Gap at charge neutrality of a Dirac cone in a hexagonal superlattice with plane group p3m1

In the infinite plane, H = σ·p + U + mσz with p = −i∇ and

U = −0.05 C₂
m = 0.5 + 0.05 C₁
C₁ = cos x + cos y + cos(x − y)
C₂ = sin x − sin y − sin(x − y)

The coordinates are the phases of the reciprocal basis vectors b₁ and b₂, the second anticlockwise of the first, and energies are in units of ħ|b₁| times the cone's velocity. Reciprocal vectors G = (h, j) have integer entries, and |G|² = h² + hj + j². Number the bands in order as …, −1, 1, …, continuing from the bare cones. Bound Δ = min E₁(k) − max E₋₁(k).

Bounds, including those on ‖W‖ and |k| below, are rounded outwards (lower ones down, upper ones up). Percentages and bounds on Δ come from the printed numbers.

Subdivision bounds the two entries of W = U + mσz: 0.29 ≤ 0.5 + 0.05 C₁ − 0.05 C₂ ≤ 0.66 and −0.66 ≤ −0.5 − 0.05 C₁ − 0.05 C₂ ≤ −0.29. So ‖W‖ ≤ 0.66.

H has no lowest level, so a truncated matrix A gives no bound by itself. In the window |E| < 0.82, and for |k| ≤ 0.578, an omitted wave keeps a margin d = |G| − 0.578 − 0.66 − 0.82. If every d is positive, the omitted block of H − E has an inverse between ±1/d, even while W is being switched on. So by the Schur complement, with N states kept, bands −1 and 1 lie between levels N/2 and N/2 + 1 of A − R and the same levels of A + R, where R = Σ W|p⟩⟨p|W/d over the omitted states. A bound counts only if it falls inside the window. Where a coarse search puts the edges:

states | least d | E₋₁ at Γ, in A | certified | E₁ at Γ, in A | certified
14 | (√3 − 0.578) − 1.48 ≈ −0.33 | −0.4920 | no bound | 0.4920 | no bound
38 | (√7 − 0.578) − 1.48 ≈ 0.59 | −0.49201 | [−0.49202, −0.49201] | 0.49201 | [0.49201, 0.49202]

The lattice's symmetries, with the spin turned to match and time reversed for each reflection, leave 1/6 of the zone, a triangle with corners Γ = (0, 0), K′ = (2/3, −1/3) and K = (1/3, 1/3).

k | bare cones | E₋₁ | E₁
Γ | 0, 0 | [−0.493, −0.492] | [0.492, 0.493]
(1/2, 0) | −0.50, 0.50 | [−0.667, −0.666] | [0.666, 0.667]
K | −0.58, 0.58 | [−0.712, −0.711] | [0.711, 0.712]
K′ | −0.58, 0.58 | [−0.696, −0.695] | [0.695, 0.696]

A is affine in k. On a triangle, the top Ritz value of A + R in the centre's states up to band −1 is convex, and so greatest at a corner. Six triangles give E₋₁ ≤ −0.488:

corners | top Ritz value there
Γ, (1/12, −1/24), (1/12, 1/12) | −0.488, −0.494, −0.504
(1/12, −1/24), (1/6, −1/12), (1/12, 1/12) | −0.494, −0.508, −0.504
(1/12, 1/12), (1/6, −1/12), (1/6, 1/6) | −0.510, −0.496, −0.554
(1/6, −1/12), (1/3, −1/6), (1/6, 1/6) | −0.503, −0.553, −0.541
(1/6, 1/6), (1/3, −1/6), K | −0.561, −0.514, −0.681
(1/3, −1/6), K′, K | −0.542, −0.660, −0.641

For E₁, add to A − R a large multiple of the projector on the centre's states up to band −1. By its rank, the least eigenvalue is still at most the level that bounds E₁. That is concave, and so least at a corner. Six triangles give E₁ ≥ 0.487:

corners | least eigenvalue there
Γ, (1/12, −1/24), (1/12, 1/12) | 0.487, 0.494, 0.504
(1/12, −1/24), (1/6, −1/12), (1/12, 1/12) | 0.494, 0.508, 0.504
(1/12, 1/12), (1/6, −1/12), (1/6, 1/6) | 0.509, 0.496, 0.554
(1/6, −1/12), (1/3, −1/6), (1/6, 1/6) | 0.503, 0.552, 0.540
(1/6, 1/6), (1/3, −1/6), K | 0.560, 0.513, 0.680
(1/3, −1/6), K′, K | 0.542, 0.659, 0.639

Conversely, E₋₁ ≥ −0.4920133 at Γ and E₁ ≤ 0.4920133 there too, so Δ ≤ 0.9840266. The slack is the distance to that, as a share of its size. Now bisect the worst cell repeatedly, each half keeping its parent's bound if that is better.

triangles | max E₋₁ ≤ | min E₁ ≥ | Δ ≥ | slack | time
6 + 6 | −0.4880 | 0.4879 | 0.9759 | 0.83% | 66 ms
24 + 24 | −0.4920129 | 0.4920129 | 0.9840258 | 8.1×10⁻⁵% | 0.3 s

So 0.9840258 ≤ Δ ≤ 0.9840266. Discarding the cells whose bounds rule them out puts the maximum within 0.0012 of Γ and the minimum within 0.0012 of Γ, up to symmetry.